Proving the ground-state spin of a seven-site cluster with 12 bonds as the repulsion varies

The seven sites have one orbital each, and the 12 bonds are 1–2–3–4–5–6, 1–3, 1–4, 2–4, 2–5, 2–6, 3–7 and 4–6. The Hamiltonian is H = −t Σ hᵢⱼ + U Σ nᵢ↑nᵢ↓, where hᵢⱼ = Σσ (c†ᵢσ cⱼσ + h.c.) hops along a bond. Here t = −1, so energies are in units of |t|.

E(S) is the finite model's lowest energy with five electrons and total spin S. Which spin is lowest at each point of 1.5 ≤ U ≤ 4?

Lower bounds are rounded down, intervals where the spin is proved are rounded inwards, and those that contain a crossing outwards. Percentages come from the printed intervals.

The one-electron levels are −1.926, −1.341, −1 (twice), 0.161, 1.243 and 3.863, so five free electrons leave an open shell, with one in the two orbitals at −1. Values on a grid prove nothing in between, but each E is a minimum of functions linear in U, and so is concave. It therefore lies above the chord through any two lower bounds, between their points, and below the straight line ⟨H(U)⟩ of any one trial state, whose slope is that state's number of doubly occupied sites. The lower bounds below come from verified Cholesky factorizations (the numbers of multiplets are 490 for S = 1/2 and 224 for S = 3/2; 0.3 s in all), and the lines from the lowest state at each point, rounded upwards.

U | E(1/2) ≥ | line above E(1/2) | E(3/2) ≥ | line above E(3/2) | other spins ≥
1.5 | −6.5048 | −7.2885 + 0.5226U | −6.3985 | −7.0383 + 0.4266U | −5.1059
2.5 | −6.0682 | −6.9705 + 0.361U | −6.0443 | −6.7565 + 0.285U | −5.1059
2.8 | −5.9655 | −6.8723 + 0.3239U | −5.9644 | −6.6602 + 0.2486U | −5.1059
3 | −5.9030 | −6.8079 + 0.3017U | −5.9169 | −6.5971 + 0.2268U | −5.1059
4 | −5.6476 | −6.5089 + 0.2154U | −5.7338 | −6.3206 + 0.1468U | −5.1059

The lines above E(3/2) from U = 3 and 4 meet at U ≈ 3.4563, at a height of −5.8132. The nearest rival chord, under E(1/2), is at −5.7865 there and clears both ends too, so S = 3/2 on that whole interval. Between U = 2.5 and 2.8, the chord under E(3/2) minus the line −6.9705 + 0.361U above E(1/2) goes from 0.0237 to −0.0047, which gives S = 1/2 from 2.5 up to 2.750. Between U = 3 and 2.8, the chord under E(1/2) minus the line −6.5971 + 0.2268U above E(3/2) goes from 0.0137 to −0.00344, which gives S = 3/2 from 3 down to 2.841. The points were chosen one at a time, each near the middle of a long stretch that was still open. Using every interval's chords and the lines from its two ends, they decide this much:

point added | proved | share of the range left open
1.5 and 4 | S = 1/2 on (1.5, 1.91); S = 3/2 on (3.57, 4) | 66%
3 | S = 1/2 on (1.5, 2.02); S = 3/2 on (2.93, 4) | 36%
2.5 | S = 1/2 on (1.5, 2.72); S = 3/2 on (2.87, 4) | 6.0%
2.8 | S = 1/2 on (1.5, 2.811); S = 3/2 on (2.822, 4) | 0.44%

The doublet and the quartet cross somewhere in 2.811 ≤ U ≤ 2.822. At U = 2.8 their lines' slopes are 0.3239 and 0.2486, so raising U favours the quartet.